Concavity in a coupling for the quantum dimer model on a graph of twelve sites and 22 bonds

The bonds ⟨ij⟩ are 1–2, 1–3, 2–3, 2–4, 3–4, 3–5, 3–6, 4–6, 4–7, 4–8, 5–6, 5–9, 6–8, 6–9, 6–10, 7–8, 8–10, 8–11, 9–10, 10–11, 10–12, 11–12. The states are the coverings of all sites by disjoint bonds. Each way of re-pairing two dimers has amplitude −t, and adds v to the energy of the covering that allows it. Bound the lowest eigenvalue E(v) over the whole range given, and at its midpoint the ground-state mean O of dH/dv, which is the number of possible re-pairings.
  (a) t = 3; −1 ≤ v ≤ 3
  (b) t = 1; 2 ≤ v ≤ 8
  (c) t = 1; −4 ≤ v ≤ 2
  (d) t = 1; −4 ≤ v ≤ −2

Bounds are rounded outwards (lower ones down, upper ones up). Percentages come from the rounded numbers as printed.

(a) No off-diagonal element is positive, so by Perron–Frobenius some ground state is nonnegative and has every symmetry. Up to the site permutation (1 12)(2 11)(3 10)(4 8)(5 9), the amplitudes (with their weights) are ψ₁ on [1–2 3–4 5–6 7–8 9–10 11–12] (2), ψ₂ on [1–2 3–4 5–9 6–10 7–8 11–12] (2), ψ₃ on [1–2 3–5 4–6 7–8 9–10 11–12] (2), ψ₄ on [1–2 3–5 4–7 6–9 8–11 10–12] (2), ψ₅ on [1–2 3–6 4–7 5–9 8–11 10–12] (2). The weight w counts the configurations that share an amplitude. H is symmetric for the squared norm Σ wψ², and ⟨H⟩ = Σ wψ(Hψ)/Σ wψ². On the amplitudes, H acts as
  (Hψ)₁ = 3vψ₁ − 3ψ₂ − 3ψ₃ − 3ψ₄
  (Hψ)₂ = −3ψ₁ + 2vψ₂ − 3ψ₅
  (Hψ)₃ = −3ψ₁ + (−3 + 2v)ψ₃
  (Hψ)₄ = −3ψ₁ + 2vψ₄ − 3ψ₅
  (Hψ)₅ = −3ψ₂ − 3ψ₄ + 2vψ₅

For any positive ψ, the lowest level is a weighted average of the entry-by-entry ratios Hψ/ψ, as the overlap of ψ with that nonnegative ground state shows. So the least ratio is a lower bound (Barta). Barta's bound at the two ends:
  at v = −1, ψ = (49, 32, 36, 32, 27) gives Hψ = (−447, −292, −327, −292, −246) and E ≥ −73/8 ≥ −9.13
  at v = 3, ψ = (1, 1, 1, 1, 1) gives Hψ = (0, 0, 0, 0, 0) and E ≥ 0
A minimum of linear functions is concave, so in between E lies above the chord through these bounds: E ≥ −6.8475 + 2.2825v.

The trial state (15, 12, 13, 12, 11) gives
  E ≤ [−3330 − 1872 − 2184 − 1872 − 1584 + (1350 + 576 + 676 + 576 + 484)v]/(450 + 288 + 338 + 288 + 242) = (−10842 + 3662v)/1606,
so −4.565 ≤ E(1) ≤ −4.47. The midpoint's ground state is a trial state at both ends, so E(midpoint ± s) ≤ E(midpoint) ± sO. Thus (4.47)/2 ≤ O ≤ (−4.47 + 9.13)/2, or 2.235 ≤ O ≤ 2.330. Numerically (uncertified) E(1) ≈ −4.471 and O ≈ 2.275, so the range is 4.2% of |O|.

(b) Now
  (Hψ)₁ = 3vψ₁ − ψ₂ − ψ₃ − ψ₄
  (Hψ)₂ = −ψ₁ + 2vψ₂ − ψ₅
  (Hψ)₃ = −ψ₁ + (−1 + 2v)ψ₃
  (Hψ)₄ = −ψ₁ + 2vψ₄ − ψ₅
  (Hψ)₅ = −ψ₂ − ψ₄ + 2vψ₅

Barta's bound at the two ends:
  at v = 2, ψ = (35, 46, 42, 46, 50) gives Hψ = (76, 99, 91, 99, 108) and E ≥ 99/46 ≥ 2.15
  at v = 8, ψ = (10, 38, 19, 38, 49) gives Hψ = (145, 549, 275, 549, 708) and E ≥ 549/38 ≥ 14.44
The chord gives E ≥ −1.946 + 2.048v, with its left end kept and its slope rounded down.

The trial state (2, 5, 3, 5, 6) gives
  E ≤ [−52 − 80 − 30 − 80 − 120 + (24 + 100 + 36 + 100 + 144)v]/(8 + 50 + 18 + 50 + 72) = (−362 + 404v)/198,
so 8.294 ≤ E(5) ≤ 8.38. The ends then give (14.44 − 8.38)/3 ≤ O ≤ (8.38 − 2.15)/3, or 2.020 ≤ O ≤ 2.077. Numerically E(5) ≈ 8.373 and O ≈ 2.039, so the range is 2.8% of |O|.

(c) Now
  (Hψ)₁ = 3vψ₁ − ψ₂ − ψ₃ − ψ₄
  (Hψ)₂ = −ψ₁ + 2vψ₂ − ψ₅
  (Hψ)₃ = −ψ₁ + (−1 + 2v)ψ₃
  (Hψ)₄ = −ψ₁ + 2vψ₄ − ψ₅
  (Hψ)₅ = −ψ₂ − ψ₄ + 2vψ₅

Barta's bound at the two ends:
  at v = −4, ψ = (47, 11, 13, 11, 5) gives Hψ = (−599, −140, −164, −140, −62) and E ≥ −599/47 ≥ −12.75
  at v = 2, ψ = (35, 46, 42, 46, 50) gives Hψ = (76, 99, 91, 99, 108) and E ≥ 99/46 ≥ 2.15
The chord gives E ≥ −2.818 + 2.483v, with its left end kept and its slope rounded down.

The trial state (15, 8, 9, 8, 6) gives
  E ≤ [−750 − 336 − 432 − 336 − 192 + (1350 + 256 + 324 + 256 + 144)v]/(450 + 128 + 162 + 128 + 72) = (−2046 + 2330v)/940,
so −5.301 ≤ E(−1) ≤ −4.65. The ends then give (2.15 + 4.65)/3 ≤ O ≤ (−4.65 + 12.75)/3, or 2.266 ≤ O ≤ 2.700. Numerically E(−1) ≈ −4.655 and O ≈ 2.482, so the range is 17% of |O|.

(d) Now
  (Hψ)₁ = 3vψ₁ − ψ₂ − ψ₃ − ψ₄
  (Hψ)₂ = −ψ₁ + 2vψ₂ − ψ₅
  (Hψ)₃ = −ψ₁ + (−1 + 2v)ψ₃
  (Hψ)₄ = −ψ₁ + 2vψ₄ − ψ₅
  (Hψ)₅ = −ψ₂ − ψ₄ + 2vψ₅

Barta's bound at the two ends:
  at v = −4, ψ = (47, 11, 13, 11, 5) gives Hψ = (−599, −140, −164, −140, −62) and E ≥ −599/47 ≥ −12.75
  at v = −2, ψ = (49, 19, 22, 19, 12) gives Hψ = (−354, −137, −159, −137, −86) and E ≥ −159/22 ≥ −7.23
The chord gives E ≥ −1.71 + 2.76v.

The trial state (14, 4, 5, 4, 2) gives
  E ≤ [−364 − 128 − 190 − 128 − 32 + (1176 + 64 + 100 + 64 + 16)v]/(392 + 32 + 50 + 32 + 8) = (−842 + 1420v)/514,
so −9.990 ≤ E(−3) ≤ −9.92. The ends then give (−7.23 + 9.92) ≤ O ≤ (−9.92 + 12.75), or 2.690 ≤ O ≤ 2.830. Numerically E(−3) ≈ −9.927 and O ≈ 2.763, so the range is 5.1% of |O|.